An electron and a repulsive charge in a disc with a harmonic potential: hypervirial bounds

In effective atomic units, H = −½∇² + 1/r + 8r² acts in the 2D continuum region r < 1, with ψ = 0 at r = 1. States go as e^(imφ). Use moments of the density to locate E, the second level with m = 0, and its force on the wall at r = R = 1, meaning −∂E/∂R at fixed potential. Levels are counted within that sector.

Bounds, including intermediate ones, are rounded outwards (lower ones down, upper ones up). Gaps come from the printed numbers.

With r = x and e = 2E, u = √r × (radial function) obeys −u″ + Qu = eu, where Q = −(1/4)/x² + 2/x + 16x². Let ∫u² dx = 1 and w = u′(1)². For g(0) = 0, the commutator with g∂ + ∂g gives ⟨Dg⟩ = g(1)w, where Dg = ½g‴ + 2(e − Q)g′ − Q′g. So
  g = x: w = 2e − 2⟨1/x⟩ − 64⟨x²⟩
  g = x²: w = 4e⟨x⟩ + ½⟨1/x⟩ − 6 − 96⟨x³⟩
  g = x³: w = 6e⟨x²⟩ + 4 − 10⟨x⟩ − 128⟨x⁴⟩
  g = x⁴: w = 8e⟨x³⟩ + (27/2)⟨x⟩ − 14⟨x²⟩ − 160⟨x⁵⟩
  g = x⁵: w = 10e⟨x⁴⟩ + 32⟨x²⟩ − 18⟨x³⟩ − 192⟨x⁶⟩
  g = x⁶: w = 12e⟨x⁵⟩ + (125/2)⟨x³⟩ − 22⟨x⁴⟩ − 224⟨x⁷⟩
  g = x⁷: w = 14e⟨x⁶⟩ + 108⟨x⁴⟩ − 26⟨x⁵⟩ − 256⟨x⁸⟩
  g = x⁸: w = 16e⟨x⁷⟩ + (343/2)⟨x⁵⟩ − 30⟨x⁶⟩ − 288⟨x⁹⟩
If Dg > 0 inside and g(1) ≤ 0, the two sides have opposite signs, so no level has that e. Dg is linear in e, so checking two energies excludes all between. The windows below are placed knowing the levels, from local-energy bounds.

g = −3x − 11x² + 59x³ + 26x⁴ − 262x⁵ + 282x⁶ − 91x⁷ has g(1) = 0 and
  x·Dg = e(−6x − 44x² + 354x³ + 208x⁴ − 2620x⁵ + 3384x⁶ − 1274x⁷) + 1/2 + 302x − 239x² − 8556x³ + 23397x⁴ − 23584x⁵ − 1794x⁶ + 50304x⁷ − 63168x⁸ + 23296x⁹.
At e = 23 that is 1/2 + 164x − 1251x² − 414x³ + 28181x⁴ − 83844x⁵ + 76038x⁶ + 21002x⁷ − 63168x⁸ + 23296x⁹, which stays above 0.2 on 0 < x < 1, coming closest near x = 0.63.
At e = 28 that is 1/2 + 134x − 1471x² + 1356x³ + 29221x⁴ − 96944x⁵ + 92958x⁶ + 14632x⁷ − 63168x⁸ + 23296x⁹, which stays above 0.33 on 0 < x < 1, coming closest near x = 0.17.
This excludes 23 ≤ e ≤ 28.

g = −x − x² − x³ + 123x⁴ − 437x⁵ + 617x⁶ − 398x⁷ + 98x⁸ has g(1) = 0 and
  x·Dg = e(−2x − 4x² − 6x³ + 984x⁴ − 4370x⁵ + 7404x⁶ − 5572x⁷ + 1568x⁸) + 3/2 + 2x + (3341/2)x² − 15642x³ + (93049/2)x⁴ − 56430x⁵ + 7475x⁶ + 80964x⁷ − 138208x⁸ + 101888x⁹ − 28224x¹⁰.
At e = 31 that is 3/2 − 60x + (3093/2)x² − 15828x³ + (154057/2)x⁴ − 191900x⁵ + 236999x⁶ − 91768x⁷ − 89600x⁸ + 101888x⁹ − 28224x¹⁰, which stays above 0.35 on 0 < x < 1, coming closest near x = 0.21.
At e = 35 that is 3/2 − 68x + (3061/2)x² − 15852x³ + (161929/2)x⁴ − 209380x⁵ + 266615x⁶ − 114056x⁷ − 83328x⁸ + 101888x⁹ − 28224x¹⁰, which stays above 0.1 on 0 < x < 1, coming closest near x = 0.17.
This excludes 31 ≤ e ≤ 35.

Local-energy bounds show that the second level is the only one between e = 35 and 67, with the next Δ ≈ 45.7 higher. For each degree of g, linear programs extend chains of excluded windows inwards from those two values until the steps become small, each aimed part of the way to the known level and checked exactly. On what is left, any g with g(1) = 1 puts w between the extremes of Dg.
degree | new windows | e ≥ | e ≤ | gap/Δ | w ≥ | w ≤ | seconds
4 | 0 | 35 | 67 | 0.70 | – | – | 0.04
6 | 0 | 35 | 67 | 0.70 | – | – | 0.05
8 | 3 | 36 | 67 | 0.68 | – | – | 0.1
10 | 14 | 39.5 | 48.3 | 0.19 | 48 | 69 | 0.4
12 | 8 | 41.6 | 46.4 | 0.11 | 54 | 66 | 0.3
14 | 16 | 42.6 | 44.9 | 0.050 | 57.2 | 62.5 | 0.7
16 | 16 | 43.0 | 44.4 | 0.031 | 58.0 | 61.2 | 0.8
The best of these give 21.50 ≤ E ≤ 22.20, and the force w/(2R³) = w/2 lies between 29.0 and 30.6.

The eigenfunction has e ≈ 43.69, ⟨1/x⟩ ≈ 3.898, ⟨x⟩ ≈ 0.4867 and ⟨x²⟩ ≈ 0.3121 (uncertified), so the first relation reads w ≈ 87.38 − 7.80 − 19.97 ≈ 59.6.